Nine spin-½ electrons on Haldane's sphere at 2l = 8 with softened Coulomb repulsion in graphene's n = 1 level, total spin 7/2

N = 9 spin-½ electrons share the 9 orbitals of one Landau level on a sphere, a finite shell with l = 4. That is the value 2l = N − 1 of the ferromagnetic ν = 1 state. With n_m the number of pairs of angular momentum 2l − m (spin triplets for odd m, singlets otherwise), and Haldane's pseudopotentials V_m as coefficients,
H = 0.2869 n₀ + 0.2703 n₁ + 0.257 n₂ + 0.2463 n₃ + 0.2381 n₄ + 0.2318 n₅ + 0.2273 n₆ + 0.2244 n₇ + 0.223 n₈.
These are the rounded values for 1/√(r² + 9) (in units of e²/εℓ) in graphene's n = 1 level (equal parts of n = 0 and n = 1), with r the chord in magnetic lengths ℓ and radius √(7/2). There is no neutralizing background. Bound the lowest energy E with total spin S = 7/2.

After allowing for any numerical error, bounds are rounded outwards (lower ones down, upper ones up), and the certificate's constant down. Gaps come from the printed numbers, and the shares of the excess are rounded to sum to 100%.

The 9 numbers n_m ≥ 0 sum to 36, of which S(S + 1)/2 + 3N(N − 2)/8 = 63/2 are triplets. Spread evenly over the pair states they give 9.0992, the mean energy of all 80 states with S = S_z = 7/2. The best S = 7/2 vector in 9 occupation states (20 ms) gives E ≤ 9.0621. Gaps to the upper bound are given as shares of the 0.0371 gained below that mean.

Minimizing ⟨H⟩ over mean n_m, under conditions that every state obeys, bounds E from below. The rank-k density multipole has the square G_k = 9 + 2 Σ R_k(m) n_m ≥ 0, where the 6j symbol in R_k(m) = 9(−1)^m{4 4 8−m; 4 4 k} makes it a polynomial in x = (8 − m)(9 − m)/40 − 1: R₁ = x, R₂ = (120 x² + 3 x − 40)/77. The spin density gives G′_k = 27 + 2 (Σ_triplet − 3 Σ_singlet) R_k n_m ≥ 0.
With G₁ alone, the minimum 9.0312 has n₁ = 63/13, n₂ = 4.5 and n₃ = 693/26, where R₁ ≈ 0.400, 0.050, −0.250 and G₁ = 0.
With G₁ and G₂ alone, the minimum 9.0592 has n₁ ≈ 13.91, n₃ = 207/13, n₇ = 5/3 and n₈ = 4.5, where R₂ ≈ −0.255, −0.432, 0.850, 1.000 and G₁ = G₂ = 0.
With G₁, …, G₃ alone, the minimum 9.0593 has n₀ = 1.4, n₁ = 287/26, n₃ ≈ 17.86, n₇ = 2.6 and n₈ = 3.1, where R₃ ≈ 0.255, −0.509, 0.318, −0.700, −1.000 and G₁ = G₂ = G₃ = 0.
With G₁, …, G₅ alone, the minimum 9.0594 has n₀ ≈ 0.388, n₁ ≈ 13.85, n₃ ≈ 13.37, n₅ ≈ 2.20, n₆ ≈ 4.11 and n₇ = 27/13, where R₅ ≈ 0.028, −0.182, −0.295, 0.318, 0.432, −0.250 and G₁ = G₂ = G₃ = G₅ = 0.
Each row gives the bound, and the multipole that its minimum violates most (relative to its constant term), both from unrounded n_m.
conditions | E ≥ | gap | worst multipole | time
G_k, k ≤ 1 | 9.0312 | 83% | G₂ = −21 | <1 ms
G_k, k ≤ 2 | 9.0592 | 7.8% | G₅ = −15 | <1 ms
G_k, k ≤ 3 | 9.0593 | 7.5% | G₅ = −13 | <1 ms
G_k, k ≤ 4 | 9.0593 | 7.5% | G₅ = −13 | <1 ms
G_k, k ≤ 5 | 9.0594 | 7.3% | G₆ = −7.5 | <1 ms
G_k, k ≤ 6 | 9.0596 | 6.7% | G₇ = −2.7 | 1 ms
G_k, k ≤ 8 | 9.0596 | 6.7% | all ≥ 0 | 1 ms
all G_k, G′_k | 9.0596 | 6.7% | all ≥ 0 | 2 ms
Onsager's choice, subtracting the potential's own multipole expansion, gives 9.0587 (gap 9.2%).

A rounded certificate for the full linear program subtracts
0.018101 G₁ + 0.001347 G₂ + 0.000025 G₃ + 0.000016 G₅ + 0.000033 G₆ + 0.000013 G₇ − 0.000013 (triplets − 63/2)
from H, leaving the constant −0.176225 and pair energies ≥ 0.256550. So E ≥ 36·0.256550 − 0.176225 ≥ 9.0595. The best trial state's excess of 0.0026 over that sits, by unrounded values, in G₁ (74%) and G₂ (17%), with the other 9% in smaller terms. The unrounded certificate, which isn't printed, proves the stronger 9.0596.

For cubic O, O†O + OO† has no three-body part, so it constrains the n_m too. Its positivity for O = a†a†a† (T1: 18 blocks up to 3×3, 30 ms) gives 9.0597 (gap 6.5%). Adding O = a†a†a (T2: 24 blocks up to 9×9, 50 ms) gives 9.0600 (gap 5.7%). In all, 9.0600 ≤ E ≤ 9.0621, with the lower bound from the run with T2, whose own certificate isn't printed.

The mean n_m at each optimum, and the structure factor from all the unrounded n_m (uncertified):
m | x | spread evenly | linear program | + T1, T2 | best trial
0 | 0.80 | 1.70 | 0.49 | 0.48 | 0.38
1 | 0.40 | 13.13 | 13.26 | 13.73 | 14.00
2 | 0.05 | 1.30 | 1.44 | 1.26 | 1.37
3 | −0.25 | 9.63 | 11.73 | 9.74 | 9.47
4 | −0.50 | 0.90 | 0 | 1.66 | 1.50
5 | −0.70 | 6.13 | 4.76 | 5.67 | 5.68
6 | −0.85 | 0.50 | 1.57 | 0.90 | 1.03
7 | −0.95 | 2.63 | 1.75 | 2.35 | 2.35
8 | −1.00 | 0.10 | 1.00 | 0.20 | 0.22
G_k/9 for k = 1, …, 8, linear program: 0, 0, 0, 0.59, 0, 0, 0, 0.75.
+ T1, T2: 0.00, 0.02, 0.15, 0.14, 0.13, 0.23, 0.31, 0.38.
Best trial: 0.01, 0.03, 0.07, 0.11, 0.17, 0.23, 0.31, 0.40.

The same conditions, spin by spin:
S | E ≥ | E ≤
1/2 | 9.0608 | 9.0625
3/2 | 9.0607 | 9.0625
5/2 | 9.0604 | 9.0612
7/2 | 9.0600 | 9.0621
9/2 | 9.0595 | 9.0597
So the ground state has S = 9/2.